26 free fermions in a polyomino of 13 squares

· · · A · · ·
· · · B C · ·
· · D E F G H
I J K · L · ·
M · · · · · ·

A to M are unit squares. Spinless fermions fill the lowest 26 levels λₙ of the continuum −∇² in their union, which has hard walls. Bound each level and the total energy. How evenly do they spread?

Bounds are rounded outwards (lower ones down, upper ones up). Gaps and percentages come from the printed bounds.

With area 13, the Li–Yau bound on the sum is 2π×26²/13 ≥ 326.7. Cutting the region into rectangles, and freeing each side that isn't entirely wall, lowers every level. A rectangle's levels are π² times the sum of (half-waves/length)² along x and y:

piece | size | hard on | levels/π²
AB | 1×2 | left, top | (1/2)² + (1/4)² = 5/16; (1/2)² + (3/4)² = 13/16; (1/2)² + (5/4)² = 29/16; (3/2)² + (1/4)² = 37/16; too high: (3/2)² + (3/4)² = 45/16
CF | 1×2 | top | 0 + (1/4)² = 1/16; 0 + (3/4)² = 9/16; 1 + (1/4)² = 17/16; 0 + (5/4)² = 25/16; 1 + (3/4)² = 25/16; too high: 1 + (5/4)² = 41/16
D | 1×1 | left, top | (1/2)² + (1/2)² = 1/2; (1/2)² + (3/2)² = 5/2; (3/2)² + (1/2)² = 5/2; too high: (3/2)² + (3/2)² = 9/2
E | 1×1 | bottom | 0 + (1/2)² = 1/4; 1 + (1/2)² = 5/4; 0 + (3/2)² = 9/4; too high: 1 + (3/2)² = 13/4
GH | 2×1 | right, bottom, top | (1/4)² + 1 = 17/16; (3/4)² + 1 = 25/16; too high: (5/4)² + 1 = 41/16
IM | 1×2 | left, bottom, top | (1/2)² + (1/2)² = 1/2; (1/2)² + 1 = 5/4; (1/2)² + (3/2)² = 5/2; (3/2)² + (1/2)² = 5/2; too high: (3/2)² + 1 = 13/4
J | 1×1 | bottom, top | 0 + 1 = 1; 1 + 1 = 2; too high: 0 + 2² = 4
K | 1×1 | right, bottom | (1/2)² + (1/2)² = 1/2; (1/2)² + (3/2)² = 5/2; (3/2)² + (1/2)² = 5/2; too high: (3/2)² + (3/2)² = 9/2
L | 1×1 | left, right, bottom | 1 + (1/2)² = 5/4; too high: 1 + (3/2)² = 13/4

Hard partitions raise every level:

piece | size | levels/π²
A, D, L | 1×1 | 1 + 1 = 2; too high: 1 + 2² = 5
BCEF | 2×2 | (1/2)² + (1/2)² = 1/2; (1/2)² + 1 = 5/4; 1 + (1/2)² = 5/4; 1 + 1 = 2; (1/2)² + (3/2)² = 5/2; (3/2)² + (1/2)² = 5/2; 1 + (3/2)² = 13/4; (3/2)² + 1 = 13/4; (1/2)² + 2² = 17/4; 2² + (1/2)² = 17/4; (3/2)² + (3/2)² = 9/2; too high: 1 + 2² = 5
GH, JK | 2×1 | (1/2)² + 1 = 5/4; 1 + 1 = 2; (3/2)² + 1 = 13/4; (1/2)² + 2² = 17/4; too high: 1 + 2² = 5
IM | 1×2 | 1 + (1/2)² = 5/4; 1 + 1 = 2; 1 + (3/2)² = 13/4; 2² + (1/2)² = 17/4; too high: 1 + 2² = 5

Crouzeix–Raviart levels μₙ on triangles of diameter at most h give 1/λₙ ≤ 1/μₙ + (0.1893h)² (Liu). This proves λ₂₈ ≥ 39.8, which lets the Lehmann–Goerisch method turn 27 piecewise polynomial Ritz functions into lower bounds. Level by level, there are four lower bounds and two upper ones:

n | ≥ cut | ≥ enclosing 7×5 box | ≥ Liu | ≥ Lehmann | ≤ Ritz | ≤ partitioned
1 | 0.61 | 0.59 | 3.98 | 4.0210 | 4.0211 | 4.94
2 | 2.46 | 1.20 | 7.86 | 7.9641 | 7.9642 | 12.34
3 | 3.08 | 1.78 | 8.41 | 8.5136 | 8.5138 | 12.34
4 | 4.93 | 2.20 | 9.40 | 9.4951 | 9.4952 | 12.34
5 | 4.93 | 2.38 | 10.54 | 10.6422 | 10.6423 | 12.34
6 | 4.93 | 3.39 | 11.62 | 11.6950 | 11.6951 | 12.34
7 | 5.55 | 3.61 | 12.46 | 12.5646 | 12.5647 | 19.74
8 | 8.01 | 3.75 | 13.26 | 13.3548 | 13.3549 | 19.74
9 | 9.86 | 4.35 | 15.41 | 15.5270 | 15.5271 | 19.74
10 | 10.48 | 4.80 | 15.78 | 15.8845 | 15.8847 | 19.74
11 | 10.48 | 5.36 | 16.38 | 16.5091 | 16.5092 | 19.74
12 | 12.33 | 5.43 | 18.46 | 18.5912 | 18.5913 | 19.74
13 | 12.33 | 6.51 | 19.60 | 19.7392 | 19.7393 | 19.74
14 | 12.33 | 6.61 | 21.06 | 21.2818 | 21.2820 | 24.68
15 | 15.42 | 6.77 | 22.23 | 22.5227 | 22.5228 | 24.68
16 | 15.42 | 7.12 | 24.92 | 25.1798 | 25.1800 | 32.08
17 | 15.42 | 7.64 | 25.14 | 25.4230 | 25.4232 | 32.08
18 | 17.88 | 8.12 | 26.62 | 26.9530 | 26.9533 | 32.08
19 | 19.73 | 8.58 | 27.51 | 27.8676 | 27.8679 | 32.08
20 | 22.20 | 8.83 | 29.88 | 30.2942 | 30.2947 | 32.08
21 | 22.82 | 9.53 | 30.64 | 31.1044 | 31.1052 | 41.95
22 | 24.67 | 10.07 | 32.38 | 32.8985 | 32.8997 | 41.95
23 | 24.67 | 10.26 | 32.55 | 33.0900 | 33.0912 | 41.95
24 | 24.67 | 10.67 | 34.27 | 34.8879 | 34.8899 | 41.95
25 | 24.67 | 10.80 | 34.71 | 35.3560 | 35.3579 | 41.95
26 | 24.67 | 11.35 | 36.21 | 36.9026 | 36.9067 | 44.42

Below, bracketing sums the cut and partitioned columns, and the finer Liu row and the last row sum theirs. The other rows are separate runs. Rows with a polynomial degree use Lehmann–Goerisch and Ritz, on meshes that are plain or graded towards the re-entrant corners. Liu's totals are compared with the last upper bound.

method | size | total ≥ | total ≤ | gap/upper | time
bracketing | 9 and 7 pieces | 354 | 669 | 47% | –
Liu, h = 0.35 | 572 edges | 464.6 | – | 15% | 0.1 s
Liu, h = 0.088 | 9776 edges | 541.2 | – | 1.3% | 1.7 s
degree 2 | 157 functions | no bound, as Ritz value 27 is 42.42 | 585.4 | – | 10 ms
degree 3 | 391 functions | 514 | 552 | 6.9% | 50 ms
degree 3, graded | 1207 functions | 536 | 550 | 2.5% | 0.1 s
degree 5, graded | 5811 functions | 548.262 | 548.278 | 0.0029% | 0.7 s

A uniform gas would have 2.00 particles per unit area. The trial determinant has these densities, uncertified:

   ·    ·    · 1.49    ·    ·    ·
   ·    ·    · 2.49 2.12    ·    ·
   ·    · 2.09 2.57 2.93 1.77 1.44
2.15 1.79 2.14    · 1.54    ·    ·
1.48    ·    ·    ·    ·    ·    ·